The saturation field of the periodic Anderson model on the tetragonal lattice

Spin-½ electrons move on an infinite three-dimensional lattice. Each site i also has a second orbital, labelled i′. The bond vectors, in the lattice basis, are of two types:
  α (in the layers): (1,0,0), (0,1,0), with t = 1
  β (between layers): (0,0,1), with t = 0.3
Each site has six bonds.

  H = −Σ_bonds t T_ij + Σ_sites [U₂ d_i′ + ε′ n_i′ − v T_ii′],

with T_ij = Σ_σ (c†_iσ c_jσ + h.c.), n_i = n_i↑ + n_i↓ and d_i = n_i↑ n_i↓. Here U₂ = 6, ε′ = −3 and v = 1. There are n = 2 electrons per site. A field adds −ω times the total Sᶻ. What is the least ω = ω_c at which the state with all spins up is a ground state?

Bounds are rounded outwards (lower ones down, upper ones up), and Lanczos's values of Δ up. Percentages come from the printed bounds.

A lower bound on ω_c. The polarized state cannot hop, and is an eigenstate of H with energy −3 per site. If one flipped spin changes H by Δ, a dilute gas of them wins for ω < −Δ. Apply S⁻_i, summed over the cells R with phase exp(ik·R) at k = (π, π, π). Lanczos's recursion from this state has the diagonal elements 0, 25/78, ≈0.34149, ≈0.56943, ≈0.24350 and squared couplings 18.72, ≈24.661, ≈22.728, ≈25.259. Numbers marked ≈ are rounded from exact fractions, which the later steps use. Two vectors give Δ = 25/156 − √(625/24336 + 18.72) ≤ −4.1693, and further ones −6.3316, −7.3468 and −7.9694.
A larger basis has every configuration, up to translation, that H reaches in a few steps from a flip within one site. With 82 of them, the lowest Δ is about −1.422 at k = (0, 0, 0), −1.611 at (0, 0, π/2), −1.803 at (0, 0, π), −3.904 at (0, π, 0), −4.409 at (0, π, π), −6.325 at (π, π, 0) and −6.550 at (π, π, π). At k = (π, π, π) the proved bounds are:
steps | configurations | ω_c is at least
1 | 22 | 4.4736
2 | 82 | 6.5500
3 | 214 | 7.6144
4 | 450 | 8.2151
5 | 822 | 8.5719
The flip can also fall apart. A hole at k = (π, π, π) changes H by at most −4.7293, and a distant down electron at k = (0, 0, 0) by at most −4.7293, so ω_c ≥ 9.4586, which is better.

An upper bound. Spread the terms of one cell of H − ωSᶻ over equivalent places in a cluster operator h, or in several (I, II, …). The whole is then a positive sum of symmetric copies of these, so if all spins up is lowest in each, it is an exact ground state. The table has the least ω for which this was proved, with each type of term's total shared equally and with the shares optimized. In equal sharing, each of several clusters counts once for every symmetric copy that it has per cell. Sites are named by position, so 100 is the site at (1,0,0).
row | sites | bonds | equal weights | optimized | excess over 9.4586 | seconds
(a) | 000 010; 000 001 | 1α; 1β | 12.221 | 9.461 | 0.025% | 0.2
(b) | 000 001 010 | 1α 1β | 12.353 | 9.460 | 0.015% | 0.5
(c) | 000 001 010 011 | 2α 2β | 9.460 | 9.460 | 0.015% | 7
(d) | 000 001 010 100 | 2α 1β | 11.791 | 9.460 | 0.015% | 14

Row (a), with sites numbered from 1 as listed, has bonds α 12 in I and β 12 in II. At ω = 9.47, take
  h on I = −0.663(T_11′ + T_22′)/2 − 2 T_12 + 3.977(d_1′ + d_2′)/2 − 1.988(n_1′ + n_2′)/2 − 8.179(Sᶻ_1 + Sᶻ_2)/2 − 6.286(Sᶻ_1′ + Sᶻ_2′)/2.
  h on II = −0.337(T_11′ + T_22′)/2 − 0.3 T_12 + 2.023(d_1′ + d_2′)/2 − 1.012(n_1′ + n_2′)/2 − 1.291(Sᶻ_1 + Sᶻ_2)/2 − 3.184(Sᶻ_1′ + Sᶻ_2′)/2.
All spins up has −9.2205 and −3.2495. With Sᶻ lower by ½, 1, 3/2, … the lowest levels exceed that by about 0.002, 0.003, 2.44, 3.15, 5.56, 6.31, 10.39, 14.47 on I; 0.0009, 0.002, 0.58, 1.16, 2.17, 2.81, 3.78, 4.48 on II. So ω_c ≤ 9.47. The table's 9.461 has a separate certificate, not shown, with less rounded coefficients.

Result: 9.4586 ≤ ω_c ≤ 9.46. So no larger complex can lie more than 0.0014 per flip below the best of the trial states. The upper bound comes from row (b), by a separate certificate that is not shown.